Three Coulomb attractions of strengths 1, 2 and 4 between masses 3, 4 and 6

In the 3D continuum (ħ = 1), three particles with masses 3, 4 and 6 have
H = p₁²/6 + p₂²/8 + p₃²/12 − 1/r₁₂ − 2/r₁₃ − 4/r₂₃.
E is the bottom of the spectrum at zero total momentum.

Final and intermediate bounds are rounded outwards (lower ones down, upper ones up), with their coefficients rounded in the safe direction and the minima after the result to the nearest. Gaps come from the printed bounds.

1. Pairs. If the momentum k is conjugate to a separation r, then ak² − g/r is a hydrogen atom, so at least −g²/(4a). A sum of such terms is at least the sum of their minima. If each particle splits its kinetic energy equally among its pairs, they get a = 7/48, 1/8, 5/48, and E ≥ −(1/(7/48) + 4/(1/8) + 16/(5/48))/4 = −1684/35 ≥ −48.12.

2. Pairs at zero total momentum. Each of these momenta is conjugate to its pair's separation, and is squared using p₁ + p₂ + p₃ = 0:
k₁₂ = 0.8p₁ − p₂/5, k₁₂² = 0.8p₁² + p₂²/5 − 0.16p₃²
k₁₃ = 0.9p₁ − p₃/10, k₁₃² = 0.9p₁² − 0.09p₂² + p₃²/10
k₂₃ = 0.6p₂ − 0.4p₃, k₂₃² = −0.24p₁² + 0.6p₂² + 0.4p₃²
The kinetic energy is at least 0.0881k₁₂² + 0.161k₁₃² + 0.203k₂₃², term by term:
p₁²: 0.8·0.0881 + 0.9·0.161 − 0.24·0.203 ≤ 1/6
p₂²: 0.2·0.0881 − 0.09·0.161 + 0.6·0.203 ≤ 1/8
p₃²: −0.16·0.0881 + 0.1·0.161 + 0.4·0.203 ≤ 1/12
So E ≥ −(1/0.0881 + 4/0.161 + 16/0.203)/4 ≥ −28.76.

3. Local energy. The positive ψ = exp(−12r₁₂/7 − 4r₁₃ − 9.6r₂₃) cancels every 1/r, and by Barta's inequality E is at least the least value of
Hψ/ψ = −6/7 − 4 − 19.2 − (16/7)·cos θ₁ − (144/35)·cos θ₂ − 6.4·cos θ₃,
where θᵢ is the triangle's angle at i. With unit vectors eᵢ along the opposite sides, taken round the triangle, Σ wᵢ cos θᵢ = w₁w₂w₃(Σ 1/wᵢ² − |Σ eᵢ/wᵢ|²)/2. Here that vector's length is at least 7/16 − 5/32 − 35/144 ≥ 0, so the cosine terms are largest on a line with particle 1 in the middle, where they give 6.4 + 144/35 − 16/7 = 288/35. So E ≥ −32.29.

4. A trial state. Any state's mean energy bounds E from above. Put r₁₂ = x + y, r₁₃ = x + z, r₂₃ = y + z, with volume r₁₂r₁₃r₂₃ dx dy dz. For the weight exp(−αx − βy − γz), let Π = αβγ. In units of 1/Π³, the overlap (the integral of 1) is 2(α + β + γ)(αβ + αγ + βγ) − 4Π, and the integral of 1/r₁₂ is 2α²β² + (α + β + γ)Π. By parts, ψ = e^(−F) has ⟨p²⟩ = ⟨∇²F⟩/2. Take ψ = exp(−r₁₂ − 3r₁₃/2 − 7r₂₃/2).
ψ² has (α, β, γ) = (5, 9, 10), Π = 450 and overlap 2·24·185 − 4·450 = 7080. 1/r₁₂ gives 2·45² + 10800 = 14850, 1/r₁₃ gives 2·50² + 10800 = 15800 and 1/r₂₃ gives 2·90² + 10800 = 27000.
Then p₁² gives 14850 + (3/2)·15800 = 38550, p₂² gives 14850 + (7/2)·27000 = 109350 and p₃² gives (3/2)·15800 + (7/2)·27000 = 118200. The kinetic energy is (1/6)·38550 + (1/8)·109350 + (1/12)·118200 = 119775/4 and the net attraction is 14850 + 2·15800 + 4·27000 = 154450.
Multiplying the exponents by λ gives ⟨H⟩ ≤ 4.2294λ² − 21.814λ. At λ ≈ 2.579, E ≤ −21.814²/(4·4.2294) ≤ −28.12.

Result: −28.76 ≤ E ≤ −28.12. Relative to the trial state's total binding, 28.12, the gaps are 71.1% (equal shares), 2.3% (tuned shares) and 14.8% (local energy). A large basis gives −28.18 (uncertified), 0.58 above the lower bound and 0.06 below the upper.

Since ⟨k²⟩ ≥ ⟨1/r⟩², step 2 also shows that the true ground state has Σ a(⟨1/r⟩ − g/(2a))² ≤ 28.76 − 28.12 = 0.64. Hence
⟨1/r₁₂⟩ lies within √(0.64/0.0881) of 1/(2·0.0881), so between 2.98 and 8.38; the trial state has 5.41.
⟨1/r₁₃⟩ lies within √(0.64/0.161) of 2/(2·0.161), so between 4.21 and 8.21; the trial state has 5.76.
⟨1/r₂₃⟩ lies within √(0.64/0.203) of 4/(2·0.203), so between 8.07 and 11.63; the trial state has 9.84.

Second case. Three particles with masses 3, 4 and 6 have
H = p₁²/6 + p₂²/8 + p₃²/12 − 1/r₁₂ − 2/r₁₃ − 6/r₂₃.

1. Pairs. If each particle splits its kinetic energy equally among its pairs, they get a = 7/48, 1/8, 5/48, and E ≥ −(1/(7/48) + 4/(1/8) + 36/(5/48))/4 = −3364/35 ≥ −96.12.

2. Pairs at zero total momentum.
k₁₂ = 0.9p₁ − p₂/10, k₁₂² = 0.9p₁² + p₂²/10 − 0.09p₃²
k₁₃ = 0.9p₁ − p₃/10, k₁₃² = 0.9p₁² − 0.09p₂² + p₃²/10
k₂₃ = 0.64p₂ − 0.36p₃, k₂₃² = −0.2304p₁² + 0.64p₂² + 0.36p₃²
The kinetic energy is at least 0.0766k₁₂² + 0.161k₁₃² + 0.205k₂₃², term by term:
p₁²: 0.9·0.0766 + 0.9·0.161 − 0.2304·0.205 ≤ 1/6
p₂²: 0.1·0.0766 − 0.09·0.161 + 0.64·0.205 ≤ 1/8
p₃²: −0.09·0.0766 + 0.1·0.161 + 0.36·0.205 ≤ 1/12
So E ≥ −(1/0.0766 + 4/0.161 + 36/0.205)/4 ≥ −53.38.

3. Local energy. The positive ψ = exp(−12r₁₂/7 − 4r₁₃ − 14.4r₂₃) cancels every 1/r, and by Barta's inequality E is at least the least value of
Hψ/ψ = −6/7 − 4 − 43.2 − (16/7)·cos θ₁ − (216/35)·cos θ₂ − 9.6·cos θ₃,
where θᵢ is the triangle's angle at i. With unit vectors eᵢ along the opposite sides, taken round the triangle, Σ wᵢ cos θᵢ = w₁w₂w₃(Σ 1/wᵢ² − |Σ eᵢ/wᵢ|²)/2. Here that vector's length is at least 7/16 − 5/48 − 35/216 ≥ 0, so the cosine terms are largest on a line with particle 1 in the middle, where they give 9.6 + 216/35 − 16/7 = 472/35. So E ≥ −61.55.

4. A trial state. Take ψ = exp(−r₁₂/2 − r₁₃ − 7r₂₃/2).
ψ² has (α, β, γ) = (3, 8, 9), Π = 216 and overlap 2·20·123 − 4·216 = 4056. 1/r₁₂ gives 2·24² + 4320 = 5472, 1/r₁₃ gives 2·27² + 4320 = 5778 and 1/r₂₃ gives 2·72² + 4320 = 14688.
Then p₁² gives (1/2)·5472 + 5778 = 8514, p₂² gives (1/2)·5472 + (7/2)·14688 = 54144 and p₃² gives 5778 + (7/2)·14688 = 57186. The kinetic energy is (1/6)·8514 + (1/8)·54144 + (1/12)·57186 = 25905/2 and the net attraction is 5472 + 2·5778 + 6·14688 = 105156.
Multiplying the exponents by λ gives ⟨H⟩ ≤ 3.1935λ² − 25.926λ. At λ ≈ 4.059, E ≤ −25.926²/(4·3.1935) ≤ −52.61.

Result: −53.38 ≤ E ≤ −52.61. Relative to the trial state's total binding, 52.61, the gaps are 82.7% (equal shares), 1.5% (tuned shares) and 17.0% (local energy). A large basis gives −52.70 (uncertified).

In the trial state at λ = 4.059, ⟨p₁²⟩ ≈ 34.584, ⟨p₂²⟩ ≈ 219.93 and ⟨p₃²⟩ ≈ 232.29. The pair terms of step 2 then average:
12: 0.0766·32.213 − 5.4760 ≈ −3.01, against the minimum −3.26
13: 0.161·34.561 − 2·5.7823 ≈ −6.00, against the minimum −6.21
23: 0.205·216.41 − 6·14.699 ≈ −43.83, against the minimum −43.90

Third case. Three particles with masses 3, 4 and 6 have
H = p₁²/6 + p₂²/8 + p₃²/12 − 1/r₁₂ − 6/r₁₃ − 3/r₂₃.

1. Pairs. If each particle splits its kinetic energy equally among its pairs, they get a = 7/48, 1/8, 5/48, and E ≥ −(1/(7/48) + 36/(1/8) + 9/(5/48))/4 = −3336/35 ≥ −95.32.

2. Pairs at zero total momentum.
k₁₂ = p₁/3 − 2p₂/3, k₁₂² = p₁²/3 + 2p₂²/3 − 2p₃²/9
k₁₃ = 0.7p₁ − 0.3p₃, k₁₃² = 0.7p₁² − 0.21p₂² + 0.3p₃²
k₂₃ = 5p₂/6 − p₃/6, k₂₃² = −5p₁²/36 + 5p₂²/6 + p₃²/6
The kinetic energy is at least 0.0649k₁₂² + 0.238k₁₃² + 0.158k₂₃², term by term:
p₁²: (1/3)·0.0649 + 0.7·0.238 − (5/36)·0.158 ≤ 1/6
p₂²: (2/3)·0.0649 − 0.21·0.238 + (5/6)·0.158 ≤ 1/8
p₃²: −(2/9)·0.0649 + 0.3·0.238 + (1/6)·0.158 ≤ 1/12
So E ≥ −(1/0.0649 + 36/0.238 + 9/0.158)/4 ≥ −55.91.

3. Local energy. The positive ψ = exp(−12r₁₂/7 − 12r₁₃ − 7.2r₂₃) cancels every 1/r, and by Barta's inequality E is at least the least value of
Hψ/ψ = −6/7 − 36 − 10.8 − (48/7)·cos θ₁ − (108/35)·cos θ₂ − 14.4·cos θ₃,
where θᵢ is the triangle's angle at i. With unit vectors eᵢ along the opposite sides, taken round the triangle, Σ wᵢ cos θᵢ = w₁w₂w₃(Σ 1/wᵢ² − |Σ eᵢ/wᵢ|²)/2. Here that vector's length is at least 35/108 − 5/72 − 7/48 ≥ 0, so the cosine terms are largest on a line with particle 2 in the middle, where they give 14.4 + 48/7 − 108/35 = 636/35. So E ≥ −65.83.

4. A trial state. Take ψ = exp(−r₁₂ − 4r₁₃ − 5r₂₃/2).
ψ² has (α, β, γ) = (10, 7, 13), Π = 910 and overlap 2·30·291 − 4·910 = 13820. 1/r₁₂ gives 2·70² + 27300 = 37100, 1/r₁₃ gives 2·130² + 27300 = 61100 and 1/r₂₃ gives 2·91² + 27300 = 43862.
Then p₁² gives 37100 + 4·61100 = 281500, p₂² gives 37100 + (5/2)·43862 = 146755 and p₃² gives 4·61100 + (5/2)·43862 = 354055. The kinetic energy is (1/6)·281500 + (1/8)·146755 + (1/12)·354055 = 758125/8 and the net attraction is 37100 + 6·61100 + 3·43862 = 535286.
Multiplying the exponents by λ gives ⟨H⟩ ≤ 6.8572λ² − 38.732λ. At λ ≈ 2.824, E ≤ −38.732²/(4·6.8572) ≤ −54.69.

Result: −55.91 ≤ E ≤ −54.69. Relative to the trial state's total binding, 54.69, the gaps are 74.3% (equal shares), 2.2% (tuned shares) and 20.4% (local energy). A large basis gives −54.78 (uncertified).

Since ⟨k²⟩ ≥ ⟨1/r⟩², step 2 also shows that the true ground state has Σ a(⟨1/r⟩ − g/(2a))² ≤ 55.91 − 54.69 = 1.22. Hence
⟨1/r₁₂⟩ lies within √(1.22/0.0649) of 1/(2·0.0649), so between 3.36 and 12.04; the trial state has 7.58.
⟨1/r₁₃⟩ lies within √(1.22/0.238) of 6/(2·0.238), so between 10.3 and 14.9; the trial state has 12.5.
⟨1/r₂₃⟩ lies within √(1.22/0.158) of 3/(2·0.158), so between 6.71 and 12.28; the trial state has 8.96.